Quantum Max Cut on a sawtooth chain of 3 triangles, with weights

On 7 qubits, hᵢⱼ = (1 − SWAPᵢⱼ)/2 projects on a singlet. Bound the top eigenvalue λ of Σ w hᵢⱼ over the 9 edges:
w = 2 on 3–5
w = 1 on 1–2, 1–3, 2–3, 3–4, 4–5, 5–6, 5–7, 6–7

Bounds are rounded outwards (lower ones down, upper ones up). Percentages come from the printed bounds.

Any state's score bounds λ from below. A maximum cut, {1,3,4,6,7} | {2,5}, misses 1–3, 3–4, 6–7, and scores 7/2 as a product state. Singlets on the matching 1–2, 3–5, 6–7 leave 1/4 on the other edges, and score 4 + 6/4 = 5.5.

From above, a star of d edges has Σh ≤ (d+1)/2, so the positive parts of 2⟨h⟩ − 1 form a fractional matching. Its dual, yᵢ + yⱼ ≥ w with y = 1 on {1,3,5,6} (0 elsewhere), gives λ ≤ (10 + 4)/2 = 7.

Squares of Hermitian operators are nonnegative, and expand by h² = h and {hᵢⱼ, hᵢₖ} = (hᵢⱼ + hᵢₖ − hⱼₖ)/2. Images are under the 8 symmetries generated by (6 7), (1 2) and (1 6)(2 7)(3 5).
  (3 − 2(h₁₂ + h₁₃ + h₂₃))² = 9 − 6(h₁₂ + h₁₃ + h₂₃), weight 1, 2 images
  (3 − 2(h₃₄ + h₃₅ + h₄₅))² = 9 − 6(h₃₄ + h₃₅ + h₄₅), weight 1
The weighted sum is ≥ 0, with constant 2×9 + 9 = 27. Each coefficient of −h should reach 6w:
  1–2, 6–7: 6
  1–3, 2–3, 5–6, 5–7: 6
  3–4, 4–5: 6
  3–5: 6, short by 6
Since h ≤ 1, λ ≤ (27 + 6)/6 = 5.5.

The matching state attains this, so λ = 5.5 exactly, and the stars are 27% off. At level k of a hierarchy, a semidefinite program finds the best sum of squares of degree-k polynomials in Paulis or swaps:
  Pauli level 1 (7 moments): λ ≤ 6.4376, 17% off
  swap level 1 (30 moments): λ ≤ 5.50001, <0.001% off

Total spin 7/2 scores 0. For each lower total spin S, the top eigenvalue, and its bound from swap level 1 with ⟨hS²⟩ = S(S+1)⟨h⟩ imposed:
  S = 5/2, irrep [6,1], dimension 7 − 1 = 6: x/2 ≈ 3.658, where x² − 8x + 5 = 0; bound 3.659
  S = 3/2, irrep [5,2], dimension 21 − 7 = 14: x/2 ≈ 4.768, where x³ − 20x² + 126x − 250 = 0; bound 4.949
  S = 1/2, irrep [4,3], dimension 35 − 21 = 14: 5.5; bound 5.501
Only S = 1/2 has a bound reaching λ.